Temple and Schur bounds for Ni₄ as a triangle with a dangling site

All 4 sites are Ni²⁺ (s = 1). H = Σ J Sᵢ·Sⱼ over 4 bonds (model values, cm⁻¹):
J = 8 on 1–2, 1–3, 2–3
J = −4 on 3–4
Bound E(S), the lowest energy of total spin S, and find the ground state's spin.

Bounds are rounded outwards (lower ones down, upper ones up), and the squared elements w and the terms of Schur's sum are rounded up. Errors and differences come from the printed numbers.

With S(…) summing spins, H is H₀ = 8 S₁·S₃ + 8 S(1,3)·S₂ plus V = −4 S₃·S₄. If S(1,3) and S(1,2,3) have spins a and b, H₀ has Kambe's levels ε = 4 b(b+1) − 24. Also −4 S₃·S₄ ≥ −4×1×1 = −4.

By Weyl, a sector's nth level is at least its nth ε − 4; ρ is this bound for n = 2. Its first Kambe state has ⟨H⟩ = η ≥ E, where each bond of V adds J × projection factors × the dot product of the groups it joins. V's squared elements w to other states follow from 6j symbols, and only nonzero ones are listed. Temple gives E ≥ η − Σw/(ρ − η) if η < ρ. The Schur complement gives E ≥ L if L < ρ and Σ w/(ε − 4 − L) ≤ η − L.

S = 1, 6 multiplets: (a, b) = (1, 0) at ε = −24, (0, 1) at −16, (1, 1) at −16, (2, 1) at −16, …
  η = −24 + 0 = −24, and ρ = −20.
  To (0, 1) at −16: w = 4²×4/9 < 7.112
  To (1, 1) at −16: w = 4²×1/3 < 5.334
  To (2, 1) at −16: w = 4²×5/9 < 8.889
  Temple: E ≥ −24 − 21.335/4 ≥ −29.34, worse than Weyl's −28.
  Schur: L = −27.04 works, as 7.112/7.04 + 5.334/7.04 + 8.889/7.04 ≤ 1.011 + 0.758 + 1.263 = 3.032 ≤ 3.04.

S = 0, 3 multiplets: (a, b) = (0, 1) at ε = −16, (1, 1) at −16, (2, 1) at −16.
  η = −16 + 0 = −16. The lowest ε is degenerate, so Weyl's E ≥ −20 stands.

S = 2, 6 multiplets: (a, b) = (0, 1) at ε = −16, (1, 1) at −16, (2, 1) at −16, (1, 2) at 0, …
  η = −16 + 0 = −16. The lowest ε is degenerate, so Weyl's E ≥ −20 stands.

Diagonalization certifies −25.836 ≤ E(1) ≤ −25.835. Errors from that upper end, relative to η − E ≈ −24 + 25.835 = 1.835, with Schur and Ritz keeping the lowest Kambe states exactly:
  Weyl: ≥ −28 (118%)
  Temple: ≥ −29.34 (191%)
  1 state: ≥ −27.04 (66%), ≤ −24 (100%)
  4 states: ≥ −25.849 (0.76%), ≤ −25.806 (1.6%)
Second-order perturbation theory, −24 − 7.112/8 − 5.334/8 − 8.889/8 ≈ −26.67, is too low by 46% of η − E.

For other spins Weyl gives E(3) ≥ −4 from (1, 2), E(4) ≥ 20 from (2, 3). So S = 1 is lowest, by between −20 + 25.835 = 5.835 and −16 + 25.836 = 9.836 cm⁻¹.